Zero-point energy of H₂I⁺ with the exact kinetic energy

In H₂I⁺, let ρ₁ and ρ₂ be the vectors from the central I to the two H atoms, in units of 1.634 Å, and θ the angle between them. Put uᵢ = 1/|ρᵢ|, zᵢ = 1 − uᵢ and d = cos θ + 0.018. With the commonest isotopes and the centre of mass removed, in cm⁻¹,

H = −6.265(∇₁² + ∇₂²) − (0.2231∇₁ + 0.2231∇₂)² + V₁ + V₂ + 6.265(u₁² + u₂²)(1310d² + 80d³) + W,
Vᵢ = 192000zᵢ² − 93000zᵢ³ + 200000zᵢ⁶,
W = 560z₁z₂ − 1900(z₁u₁d + z₂u₂d).

The potential was fitted to B3LYP/def2-TZVPP gradients near equilibrium, except for the sixth powers, which were added to keep each Vᵢ above most of its quadratic term. The rounded numbers define H. Bound the lowest of its levels E₀ ≤ E₁ ≤ … with zero angular momentum and no exchange symmetry imposed. All claims are about this model, not about experiment.

Bounds, including any figure marked "at least", are rounded outwards (lower ones down, upper ones up), and the coefficients of inequalities in the safe direction. Gaps and percentages come from the printed bounds.

Three steps lead to a solvable operator below H. The term with the sum of gradients is the central I atom's kinetic energy, which is nonnegative and is dropped. By Sturm's theorem Vᵢ ≥ 157000zᵢ². And completing squares, 560z₁z₂ ≥ −280(z₁² + z₂²) and −1900zᵢuᵢd ≥ −1980zᵢ² − 73·6.265uᵢ²d².

At zero angular momentum ψ depends only on the lengths ρᵢ and on c = cos θ, and on ρ₁ρ₂ψ each −∇ᵢ² acts as −∂²/∂ρᵢ² + uᵢ²L², with L² = −∂_c(1 − c²)∂_c. What is left therefore separates, since both bonds see the same angular operator L² + 1237d² + 80d³. Its lowest levels λ are at least 34.4, 103.69 and 171.92, as found in Legendre polynomials with the potential among high degrees replaced by its minimum.

Each bond is then a Kratzer problem k(−∂²/∂ρ² + λu²) + Dz², with levels D(1 − g/n²) for g = D/k and n = v + ½ + √(g + λ + ¼), v = 0, 1, …. For I–H, k = 6.265 and D = 157000 − 280 − 1980 = 154740, so g ≈ 24699.1 and the lowest has n − √g ≈ 0.610200 and an energy of at least 1194.64. Adding the two bonds' energies at the same λ, for quanta (v₁, v₂, angular), gives E₀ ≥ 2389.28 from (0, 0, 0), E₁ ≥ 3244.46 from (0, 0, 1), E₂ ≥ 4081.92 from (0, 0, 2) and E₃ ≥ 4317.38 from (0, 1, 0) (100 ms).

That bound on E₀ is 241 under the best upper bound below, or 9.2% of E₀. In the best trial state below (uncertified), the central atom's kinetic energy accounts for 10 of it, the lowered stretching curves for 194 and the cross terms for 25; the other 12 is gained by relaxing the state.

Now take ρ₁^174.6 exp(−174ρ₁) ρ₂^174.6 exp(−174ρ₂) (1 − cos θ)^18(1 + cos θ)^18 times a polynomial in ρ₁, ρ₂ and cos θ. All integrals are rational multiples of its norm (3.6 s). The Ritz energy ε is an upper bound, and with E₁ ≥ 3244.46 and the variance σ², Temple's lower bound is ε − σ²/(3244.46 − ε), provided that the denominator is positive.

degree | functions | ε | σ² | Temple's bound | gap/E₀
0 | 1 | 2637 | 8745 | 2622 | 0.57%
2 | 10 | 2631.0 | 2954 | 2626.0 | 0.19%
4 | 35 | 2630.408 | 50.01 | 2630.326 | 0.0031%
6 | 84 | 2630.3980 | 4.530 | 2630.3905 | 0.00029%
8 | 165 | 2630.39732 | 0.5335 | 2630.39644 | 3.3×10⁻⁵%
10 | 286 | 2630.39726 | 0.07870 | 2630.39712 | 5.3×10⁻⁶%

So 2630.39712 ≤ E₀ ≤ 2630.39726 for H₂I⁺. The harmonic frequencies of this H are 2203.6, 2200.8 and 910.3, and half their sum, 2657.35, is too high by at least 26. The best state has ⟨zᵢ⟩ = 0.00893 and ⟨d⟩ = −0.00064, uncertified.

Gaps and ratios use the printed bounds unless stated. Intermediate decimals and uncertified values are each rounded from full precision, but the half sum and the gain from relaxing use the printed ones. The final lower bound is the row of degree 10.